Completing the square for a quadratic-plus-sextic potential in three dimensions

(a) A particle in three dimensions has H = −∇² + V with V = r⁶/4 + 9r² (ħ²/2m = 1). E₀ is its lowest energy with angular momentum ℓ = 3. Bound E₀ from below by factorizing H, and from above by a trial state.
(b) As in (a), with V = r⁶ + 9r².
(c) As in (a), with V = 9r⁶ + 9r².

Bounds are rounded outwards (lower ones down, upper ones up). Gaps, and the percentages by which bounds miss, come from the rounded numbers as printed.

(a) Writing ψ = r³Yf(r), with Y a spherical harmonic, makes f a radial function in 9 dimensions, with ∇²f = f″ + 8f′/r and weight r⁸.

For real W(r), integrating ‖f′ + Wf‖² by parts gives H = A†A + U, with A = d/dr + W and U = V + div W − W², where div W = W′ + 8W/r (it is enough to treat f that vanish near r = 0). As A†A ≥ 0, E₀ ≥ inf U, and a number lies under U if the difference can be written with no negative term.

With W = ar, U = r⁶/4 + (9 − a²)r² + 9a, and inf U is largest near a = 3.23. For W = 13r/4,
  div W = 117/4 and W² = 169r²/16
  U = r⁶/4 − 25r²/16 + 117/4
  U − 2663/96 = r⁶/4 − 25r²/16 + 145/96 = (r² − 3/2)²(r²/4 + 3/8) + (3/8)(r² − 4/3)² ≥ 0
so E₀ ≥ 2663/96 > 27.739.

With W = br³ + ar, U = (1/4 − b²)r⁶ − 2abr⁴ + (−a² + 11b + 9)r² + 9a, and inf U is largest near a = 3.12 and b = 0.125. For W = r³/8 + 25r/8,
  div W = 11r²/8 + 225/8 and W² = r⁶/64 + 25r⁴/32 + 625r²/64
  U = 15r⁶/64 − 25r⁴/32 + 39r²/64 + 225/8
  U − 701/25 = 15r⁶/64 − 25r⁴/32 + 39r²/64 + 17/200 = (15/64)r²(r² − 17/10)² + (1/64)(r² − 87/40)² + 227/20480 ≥ 0
so E₀ ≥ 701/25 = 28.04.

Upper bound. The mean energy of any trial state is at least E₀. The state f = e^(−ar²/2) has ⟨rⁿ⁺²⟩/⟨rⁿ⟩ = (n + 9)/(2a), and kinetic energy 9a/2. So ⟨H⟩ = 9a/2 + 1287/(32a³) + 81/(2a), which has a minimum near a = 3.37, and a = 27/8 gives E₀ ≤ 243/16 + 2288/2187 + 12 < 28.234.

So 28.040 ≤ E₀ ≤ 28.234, a gap of 0.69% of the height above the bottom of the well. Numerically (uncertified) E₀ ≈ 28.2083. On the same scale the lower bounds 27.739 and 28.040 miss it by 1.7% and 0.60%, and the upper by 0.091%. In the numerical state, and for the last W, ⟨A†A⟩ makes up 2% of E₀ − 701/25 and ⟨U − 701/25⟩ the other 98%.

(b) With W = ar, U = r⁶ + (9 − a²)r² + 9a, and inf U is largest near a = 3.68. For W = 7r/2,
  div W = 63/2 and W² = 49r²/4
  U = r⁶ − 13r²/4 + 63/2
  U − 146/5 = r⁶ − 13r²/4 + 23/10 = r²(r² − 1)² + 2(r² − 17/16)² + 27/640 ≥ 0
so E₀ ≥ 146/5 = 29.2.

Upper bound. The state f = e^(−ar²/2) has ⟨rⁿ⁺²⟩/⟨rⁿ⟩ = (n + 9)/(2a), and kinetic energy 9a/2. So ⟨H⟩ = 9a/2 + 1287/(8a³) + 81/(2a), which has a minimum near a = 3.97, and a = 4 gives E₀ ≤ 18 + 1287/512 + 81/8 = 15687/512 < 30.639.

A more flexible state does better. Take f = (1 + 5r²/3)φ with φ = e^(−5r²/2), so that f′/φ = −25r³/3 − 5r/3. Averaging over the normalized φ², ⟨rⁿ⁺²⟩/⟨rⁿ⟩ = (n + 9)/10, so ⟨r²⟩ = 9/10, ⟨r⁴⟩ = 99/100, ⟨r⁶⟩ = 1287/1000, ⟨r⁸⟩ = 3861/2000 and ⟨r¹⁰⟩ = 65637/20000. Then
  norm = ⟨25r⁴/9 + 10r²/3 + 1⟩ = 11/4 + 3 + 1 = 27/4
  kinetic = ⟨625r⁶/9 + 250r⁴/9 + 25r²/9⟩ = 715/8 + 55/2 + 5/2 = 955/8
  potential = ⟨25r¹⁰/9 + 10r⁸/3 + 26r⁶ + 30r⁴ + 9r²⟩ = 7293/800 + 1287/200 + 16731/500 + 297/10 + 81/10 = 347253/4000
and E₀ ≤ (955/8 + 347253/4000)/(27/4) < 30.547.

So 29.200 ≤ E₀ ≤ 30.547, a gap of 4.4% of the height above the bottom of the well. Numerically (uncertified) E₀ ≈ 30.5246. On the same scale the lower bound misses it by 4.3%, and the upper bounds 30.639 and 30.547 by 0.37% and 0.073%. In the numerical state, ⟨A†A⟩ makes up 22% of E₀ − 146/5 and ⟨U − 146/5⟩ the other 78%.

(c) With W = ar, U = 9r⁶ + (9 − a²)r² + 9a, and inf U is largest near a = 5.32. For W = 5r,
  div W = 45 and W² = 25r²
  U = 9r⁶ − 16r² + 45
  U − 110/3 = 9r⁶ − 16r² + 25/3 = 9r²(r² − 2/3)² + 12(r² − 5/6)² ≥ 0
so E₀ ≥ 110/3 > 36.666.

With W = br² + a, U = 9r⁶ − b²r⁴ + (9 − 2ab)r² + 10br − a² + 8a/r, and inf U is largest near a = 1.28 and b = 4.60. For W = 137r²/30 + 13/10,
  div W = 137r/3 + 52/(5r) and W² = 18769r⁴/900 + 1781r²/150 + 169/100
  U = 9r⁶ − 18769r⁴/900 − 431r²/150 + 137r/3 − 169/100 + 52/(5r)
  r(U − 11887/300) = 9r⁷ − 18769r⁵/900 − 431r³/150 + 137r²/3 − 6197r/150 + 52/5 = (r − 1)²[(r − 3/5)²(9r³ + 144r²/5 + 936r/25 + 144/5) + 2131r/3750 + 4/125] + 23r⁵/900 ≥ 0
so E₀ ≥ 11887/300 > 39.623.

Upper bound. The state f = e^(−ar²/2) has ⟨rⁿ⁺²⟩/⟨rⁿ⟩ = (n + 9)/(2a), and kinetic energy 9a/2. So ⟨H⟩ = 9a/2 + 11583/(8a³) + 81/(2a), which has a minimum near a = 5.99, and a = 6 gives E₀ ≤ 27 + 429/64 + 27/4 = 2589/64 < 40.454.

A more flexible state does better. Take f = (1 + 3r²)φ with φ = e^(−15r²/4), so that f′/φ = −45r³/2 − 3r/2. Averaging over the normalized φ², ⟨rⁿ⁺²⟩/⟨rⁿ⟩ = (n + 9)/15, so ⟨r²⟩ = 3/5, ⟨r⁴⟩ = 11/25, ⟨r⁶⟩ = 143/375, ⟨r⁸⟩ = 143/375 and ⟨r¹⁰⟩ = 2431/5625. Then
  norm = ⟨9r⁴ + 6r² + 1⟩ = 99/25 + 18/5 + 1 = 214/25
  kinetic = ⟨2025r⁶/4 + 135r⁴/2 + 9r²/4⟩ = 3861/20 + 297/10 + 27/20 = 2241/10
  potential = ⟨81r¹⁰ + 54r⁸ + 90r⁶ + 54r⁴ + 9r²⟩ = 21879/625 + 2574/125 + 858/25 + 594/25 + 27/5 = 74424/625
and E₀ ≤ (2241/10 + 74424/625)/(214/25) < 40.091.

So 39.623 ≤ E₀ ≤ 40.091, a gap of 1.2% of the height above the bottom of the well. Numerically (uncertified) E₀ ≈ 39.9964. On the same scale the lower bounds 36.666 and 39.623 miss it by 8.3% and 0.93%, and the upper bounds 40.454 and 40.091 by 1.1% and 0.24%. In the numerical state, and for the last W, ⟨A†A⟩ makes up 6% of E₀ − 11887/300 and ⟨U − 11887/300⟩ the other 94%.